A moment hierarchy for V₁₈Cr₈ as a disdyakis dodecahedron

Sites 1, 3, 4, 5, 7, 8, 9, 11, 13, 14, 16, 18, 19, 21, 22, 23, 24, 26 are V⁴⁺ (s = 1/2); sites 2, 6, 10, 12, 15, 17, 20, 25 are Cr³⁺ (s = 3/2). H = Σ J Sᵢ·Sⱼ over 72 bonds (model values, cm⁻¹):
J = 30 on the path 9–10–…–13, the path 14–15–…–18, 1–2, 1–6, 2–3, 2–4, 2–8, 2–9, 2–18, 3–17, 4–6, 4–15, 4–17, 5–6, 5–15, 6–7, 6–8, 6–14, 7–12, 8–10, 8–12, 10–18, 10–21, 10–22, 12–14, 12–22, 13–25, 14–25, 15–24, 15–26, 17–19, 17–24, 18–20, 19–20, 20–21, 20–22, 20–23, 20–24, 22–25, 23–25, 24–25, 25–26
J = 20 on 1–4, 1–8, 3–4, 3–18, 4–5, 4–16, 5–14, 7–8, 7–14, 8–9, 8–11, 9–18, 11–22, 13–14, 13–22, 14–26, 16–24, 18–19, 18–21, 19–24, 21–22, 22–23, 23–24, 24–26
It has 1.7×10¹⁰ states and 48 site symmetries. Enclose its ground-state energy E₀.

Bounds are rounded outwards (lower ones down, upper ones up). Gaps and percentages come from the printed bounds.

Luttinger–Tisza. As a matrix, J + diag(μ) ⪰ 0 for μ = 94.2 on {1,3,5,7,9,11,13,16,19,21,23,26}, 80.5 on {2,6,10,12,15,17,20,25} and 188.3 on {4,8,14,18,22,24}. Then H + ½Σ μSᵢ² is a sum of squares, and E₀ ≥ −½Σ μ s(s+1) = −½(12×94.2×0.75 + 8×80.5×3.75 + 6×188.3×0.75) ≥ −2055.1. With s² instead, unentangled states have ⟨H⟩ ≥ −1007.1.

Or split H into solvable pieces and their symmetry images, and add up the minima. S(A) sums the spins on the sites A:
  20 S₁·S(2,4,6,8) ≥ −20×(1/2)×(4 + 1) = −50 [12 images]
  30 S₄·S(2,6,15,17) ≥ −30×(1/2)×(6 + 1) = −105 [6 images]
  10 S₁·S(2,6) ≥ −10×(1/2)×(3 + 1) = −20 [12 images]
Pairs in several pieces get their full J: 20 + 10 = 30 on 1–2 (and pairs equivalent by symmetry). So E₀ ≥ −12×50 − 6×105 − 12×20 = −1470. Luttinger–Tisza's optimum would make 30 S₄·S(2,6,15,17) ≈ −201, below its minimum.

Matrix-product states of spin 3 keeping 10, 30, 100 and 300 multiplets (24 s) certify E₀ ≤ −1156.5, −1172.9, −1176.1 and −1176.3. From below, minimize ⟨H⟩ over moments that obey ⟨O†O⟩ ≥ 0 for O in a growing span of operators, and two commutator conditions that any ground state meets. Quadratics are Sᵢ·Sⱼ, Sᵢ×Sⱼ and the symmetric traceless tensors SᵢᵃSⱼᵇ (also with i = j). Gaps are relative to the best trial energy, −1176.3:
  the identity and the 26 spins, which is Luttinger–Tisza with the best μ (17 moments, <0.1 s): E₀ ≥ −2055.0, gap 75%
  + quadratics on the 72 bonds (210 moments, 0.2 s): E₀ ≥ −1215.4, gap 3.3%
  + quadratics on 216 pairs within distance 2 (1029 moments, 3 s): E₀ ≥ −1188.0, gap 0.99%
  + quadratics on all 325 pairs (1172 moments, 8 s): E₀ ≥ −1184.0, gap 0.65%
  + ⟨[H, Sᵢ·Sⱼ×Sₖ]⟩ = 0 (1172 moments, 8 s): E₀ ≥ −1183.8, gap 0.64%
  + ⟨[O†, [H, O]]⟩ ≥ 0 (1172 moments, 25 s): E₀ ≥ −1181.3, gap 0.43%
So −45.44 ≤ E₀/26 ≤ −45.24. Entanglement gains at least −1007.1 + 1176.3 = 169.2 cm⁻¹, and the enclosure's width, 5, is 3.0% of that.

The quadratics gain 871 in reaching −1184.0. That bound falls to −1204.8 (2% of the gain lost) without Sᵢ·Sⱼ, falls to −1226.6 (5% of the gain lost) without Sᵢ×Sⱼ and barely changes without the tensors.

Uncertified mean ⟨Sᵢ·Sⱼ⟩ in the last relaxation (trial state in brackets), for 210 of the 325 pairs:
  distance 1: −0.96 (−0.96) on 24 pairs like 1–2, 0.23 (0.23) on 24 pairs like 1–4, −0.83 (−0.83) on 24 pairs like 2–4
  distance 2: 0.21 (0.22) on 24 pairs like 1–3, −0.59 (−0.60) on 48 pairs like 1–10, 0.18 (0.18) on 12 pairs like 1–11, 0.21 (0.21) on 24 pairs like 1–14
  distance 3: 0.17 (0.18) on 24 pairs like 1–13
  distance 4: 0.17 (0.18) on 6 pairs like 1–23
The pieces' gap of 25% arises as the trial state's unrounded correlations give 20 S₁·S(2,4,6,8) ≈ −29 against −50, 30 S₄·S(2,6,15,17) ≈ −99.9 against −105 and 10 S₁·S(2,6) ≈ −19.12 against −20.

With ⟨H⟩ at most the trial energy, quadratics and commutators certify that in any ground state ⟨Sᵢ·Sⱼ⟩, averaged over the 24 pairs like 1–4, is in [0.21, 0.24], out of [−0.75, 0.25]. Likewise 11.4 ≤ S(S+1) ≤ 13.8, so the total spin is 3.